Diffusion coefficient of a lattice gas whose particles have two internal states

Each site of an infinite chain is empty (0) or holds one particle, in state X or Y. Strings of adjacent sites change at these rates:
X0 ⇌ 0X: 2 both ways
Y0 ⇌ 0Y: 1 both ways
X ⇌ Y: 1 forward, 2 back
XX ⇌ YY: 1 forward, 4 back
In equilibrium the sites are independent, and 0, X, Y have probabilities 1/2, 1/3, 1/6. Particles are conserved, so there is no gap: if nothing else is conserved, hydrodynamics predicts that a wave of small wave number k relaxes at the rate Dk². Bound the Green–Kubo coefficient D.

Bounds are rounded outwards (lower ones down, upper ones up). Percentages come from the printed bounds, and the one after “at least” is rounded down.

The density is 1/2, and the particle number's variance per site is χ = 1/4. By the Varadhan–Spohn formula, Dχ is the infimum of ΣPc(d + δG)². The sum is over the forward moves, of probability P, rate c and particle displacement d, and δG is the change in any weighted count G of local patterns. G = 0 gives Dχ ≤ (1/6)(2) + (1/12) = 5/12, so D ≤ 5/3.

Upper bounds. Let N count a pattern, with * for any site. Scaling one count optimally removes b²/A, where b = ΣPc·d·δG and A = ΣPc·δG². For G = N(XY) − N(YX), the flux Pc splits by (d, δG), apart from (0, 0), as (0, −1): 1/9, (0, 1): 1/9, (1, −2): 1/108, (1, −1): 1/27, (1, 0): 29/108, (1, 1): 5/54, (1, 2): 1/108. The distinct gains from a pattern of up to 3 sites that contains no 0, alone or less its mirror image:
G | b | A | D ≤
N(XY) | 1/36 | 83/324 | 1.655
N(XXY) | 1/108 | 341/2916 | 1.664
N(XYY) | 1/216 | 565/5832 | 1.666
N(XY) − N(YX) | 1/18 | 23/54 | 1.638
N(XXY) − N(YXX) | 1/54 | 49/243 | 1.660
N(XYY) − N(YYX) | 1/108 | 65/486 | 1.665
Together, N(XY) − N(YX), N(X*Y) − N(Y*X) and N(XYY) − N(YYX) have A = [[207,−36,48], [−36,261,45], [48,45,65]]/486 and b = (1/18, 0, 1/108). The weights −A⁻¹b = (−0.151, −0.0319, 0.0643) remove b·A⁻¹b, and give D ≤ 1.636.

Lower bounds. Take other reversible rates a, of either sign, on the same moves, such that forward minus backward rates in a window equal h(window less its last site) − h(window less its first). Then ΣPa·δG = 0 for every G, and Cauchy–Schwarz gives Dχ ≥ (ΣPad)²/Σ(Pa²/c).
With each rule padded to 2 sites (an odd extra site goes on the right), take a = 12 for X0→0X, 10 for Y0→0Y, 1 for XX→YX, 2 for XY→YY, −1 for XX→YY, and otherwise 0. Then h = 12[X] + 10[Y], where brackets test a pattern. So Dχ ≥ (17/6)²/(187/9), and D ≥ 17/11.
With each rule padded to 3 sites (an odd extra site goes on the right), take a = 8 for X00→0X0, 8 for X0X→0XX, 8 for X0Y→0XY, 5 for Y00→0Y0, 5 for Y0X→0YX, 5 for Y0Y→0YY, 1 for 0XX→0YX, 1 for 0XY→0YY, −1 for XX0→XY0, −1 for YX0→YY0, and otherwise 0. Then h = 8[X*] − [XX] − [XY] + 5[Y*] + 2[YX] + 2[YY]. So Dχ ≥ (7/4)²/(91/12), and D ≥ 21/13.

Optimizing over all patterns, or all such rates, within a window:
sites | independent choices of a | D ≥ | D ≤ | seconds
2 | 2 | 1.545 | 1.6377 | <0.01
3 | 4 | 1.615 | 1.63488 | 0.01
4 | 15 | 1.6276 | 1.63454 | 0.2
5 | 41 | 1.6330 | 1.63450 | 1
6 | 128 | 1.63391 | – | 1

So 1.63391 ≤ D ≤ 1.63450, a width of 0.036% of the upper bound. The uncorrelated estimate G = 0 is too high by at least 1.9%. With the same rates at other densities (a on 5 sites, G on 4):
density | bound from G = 0 | D ≥ | D ≤
1/10 | 1.667 | 1.657 | 1.659
1/4 | 1.667 | 1.646 | 1.648
3/4 | 1.667 | 1.623 | 1.625
9/10 | 1.667 | 1.619 | 1.621